He⁺ in an anisotropic trap, m = 1: finding a lower bound with a short, complete proof

An electron moves at distance r from a charge 2 fixed at the origin, and at distance ρ from the z axis. A harmonic trap centred on the origin has frequency 6 along z and 2 across. E is the lowest level with angular momentum 1 about the z axis. In atomic units
  H = −∇²/2 + V, with V = −2/r + 2ρ² + 18z².
A large variational calculation gives a computed E, which guides the searches but is not used in the proofs. The task is to prove a lower bound without a basis set, and to find an upper bound.

The configurations are 0 ≤ ρ ≤ r, and V = −2/r + 18r² − 16ρ². The lowest state is unique and has no nodes beyond those that its symmetry forces, so it is χ times a function of r and ρ, where χ = x + iy. As ∇²χ = 0, ∇²(χf) = χΔf, where Δf = ∇²f + 2∇χ·∇f/χ. Then
  |∇r|² = 1, |∇ρ|² = 1, ∇r·∇ρ = ρ/r, Δr = 4/r, Δρ = 3/ρ.

The local energy of φ = χ exp(−S) is
  W = Hφ/φ = V + ΔS/2 − |∇S|²/2.
For any state ψ of this form, integration by parts gives ⟨ψ|H − W|ψ⟩ = ∫|∇ψ − ψ∇φ/φ|²/2 ≥ 0, so E ≥ inf W (Barta's inequality). Here S must be finite inside the region. It may have cusps, but no kink across a surface, which would add a delta function to W. To be checked by hand, the proof must be short, so allow at most 15 terms in the numerator of W minus a constant, as one fraction in r and ρ. Limits are for ε → 0⁺. Proved bounds are rounded outwards.

A beam search adds simple terms to S one at a time, within that limit, with constants sized from the variational calculation. At each step it keeps up to three forms of S, judged by their gap to the computed E and the length of the numerator, and in all it tries about 80. The steps below retrace the start of the winning form, and show in hindsight that all but the last fall short of the final bound. Each new term is compared with others that are picked afterwards, from those that do clearly worse, or from the best few of those that are too long for the search.

Start with S = αr, for which
  W = 2(α − 1)/r − α²/2 + 18r² − 16ρ².
A search over simple configurations finds one that bounds inf W from above.
  At r = 1.2, ρ = 1.2 (perpendicular to the axis), W is W₁ = −α²/2 + 5α/3 + 91/75.
So inf W ≤ W₁ = 1171/450 − (3α − 5)²/18. Whatever the coefficients, that is at most 2.7.

Some candidates for a term βf, with all the coefficients optimized (computed):
  f | terms in the numerator | best β | inf W
  r² | 5 | 0.78 | 2.62
  (r² − ρ²)/(2 + r²) | 21 | 3.4 | 3.08
  r²/(2 + r) | 13 | 2.6 | 2.28
  ln(2 + ρ) | 12 | no gain (meaning under about 1% of what is left to gain)
  ρ⁴/r² | 9 | −0.70 | 2.54
  (r² − ρ²)²/r² | 12 | no gain
Another candidate within the limit, ρ⁴/r³, does better at this step. But the winning form has f = r², for which Δf = 10, so that S = αr + βr² and
  W = 2(α − 1)/r + 5β + 18r² − 16ρ² − (α + 2βr)²/2.
A search over simple configurations finds a few that bound inf W from above.
  At r = ε, ρ = ε (at the origin, perpendicular to the axis), εW tends to C₁ = 2α − 2, which must not be negative.
  At r = 0.8, ρ = 0.8 (perpendicular to the axis), W is W₁ = −α²/2 − 8αβ/5 − 32β²/25 + 5α/2 + 5β − 61/50.
So inf W ≤ W₁ + 5C₁/16 = −α²/2 − 8αβ/5 − 32β²/25 + 25α/8 + 5β − 369/200 = 9721/3200 − (40α + 64β − 125)²/3200. Whatever the coefficients, that is at most 3.1.

Some candidates for a term γf, with all the coefficients optimized (computed):
  f | terms in the numerator | best γ | inf W
  ρ⁶/r⁵ | 11 | −0.31 | 3.18
  ρ | 8 | no gain
  ρ⁴/r² | 11 | −0.84 | 4.07
  (r² − ρ²)/(2 + r) | 16 | 3.6 | 3.73
  r(r² − ρ²)/(0.5 + r) | 16 | 2.2 | 4.05
  ln(0.5 + ρ) | 15 | no gain
  ρ² | 6 | −1.6 | 4.22
Another candidate within the limit, ρ³/r, does better at this step. But the winning form has f = ρ², for which Δf = 8, so that S = αr + βr² + γρ².
The winning form has one more term, ρ, which raises inf W to about 4.38 (computed). But no short proof is found beyond this step, so stop here.
This step's optimum has α ≈ 1.02, β ≈ 2.42 and γ ≈ −1.63. To leave room to round the coefficients, aim for E ≥ 4.2. The best bound proved along the way is E ≥ 4.36, with S = 5r/6 + 8r²/3 − 19ρ²/10 + 7ρ/30, but its proof is not short enough to check by hand.

Round the coefficients to fractions one at a time, optimizing the rest again. Repeat with larger denominators, and keep the shortest proof found. With S = r + 49r²/20 − 49ρ²/30,
  ∂S/∂r = 1 + 49r/10
  ∂S/∂ρ = −49ρ/15
  ΔS = 4/r + 343/30
Multiply W − 4.2 by D = 1800r, which is positive, one part at a time:
  D(V − 4.2) = −3600 − 7560r + 32400r³ − 28800rρ²
  DΔS/2 = 3600 + 10290r
  D|∇S|²/2 = 9r(10 + 49r)² − 588ρ²(10 + 49r) + 9604rρ²
    = 900r + 8820r² − 5880ρ² + 21609r³ − 19208rρ²
  N = D(W − 4.2) = 1830r − 8820r² + 5880ρ² + 10791r³ − 9592rρ²
Put ρ = rv, with r ≥ 0 and 0 ≤ v ≤ 1. Then
  N = rN₁
  N₁ = 1830 − 8820r + 10791r² + 5880rv² − 9592r²v²
    Its terms come closest to cancelling near r = 1.2, v² = 1, so try simple squares, including some that are small there, and choose among them by linear programming:
    = 400(1 − v²)(2 − 5r)² + 214v²(5 − 4r)²/3 + 550(1 − 2r)²(1 − v²)/3 + 45(1 − r)² + 5/3 + 10r/3 + 38r²/3
In the final forms, every term is a product of squares and of factors that are nonnegative in the allowed ranges, so W ≥ 4.2 everywhere, and E ≥ 4.2.

For an upper bound, try ψ = χP exp(−S), with S = αr and P a polynomial. With the parameters optimized (computed), a constant polynomial gives 5.723. Add up to three more terms, one at a time, for as long as each closes at least 5% of the gap to the computed E and leaves the working short.
For the first of them, eight candidates are tried. The best, and a few of those that do clearly worse, would give:
  ρ²: 4.785
  r² − ρ²: 5.125
  ρ⁴: 5.079
  r²: 5.234
Keep ρ².
The other seven are tried for the next term, and are listed in the same way:
  r²: 4.782
  ρ⁴: 4.758
  r⁴: 4.677
Keep r⁴.
The other six are tried for the next term, and are listed in the same way:
  r² − ρ²: 4.667
  r²: 4.667
  r: 4.654
  r³: 4.676
Keep r.

Take S = 9r/2 and P = 2 + 18ρ² − 3r⁴ + 3r. By the variational principle E ≤ ⟨WP² + |∇P|²/2⟩/⟨P²⟩, where ⟨X⟩ is the mean of X with weight |χ|² exp(−2S). Here
  W = V + ΔS/2 − |∇S|²/2 = 7/r − 81/8 + 18r² − 16ρ²
  P² = 4 + 12r + 9r² + 72ρ² + 108rρ² − 12r⁴ + 324ρ⁴ − 18r⁵ − 108r⁴ρ² + 9r⁸
  |∇P|²/2 = 9/2 + 108ρ²/r + 648ρ² − 36r³ − 432r²ρ² + 72r⁶
Averaged over directions with weight |χ|², ρ² → 4r²/5, ρ⁴ → 24r⁴/35 and ρ⁶ → 64r⁶/105. The radial integral has the weight r⁴, with r from 0 to ∞. Every integrand is then a polynomial times an exponential, and ∫rⁿ exp(−kr) = n!/kⁿ⁺¹.
With the exact means, ⟨P²⟩ ≈ 89.021 and ⟨WP² + |∇P|²/2⟩ ≈ 414.62, which proves E ≤ 4.658.

Together, 4.2 ≤ E ≤ 4.658, a window of 0.458.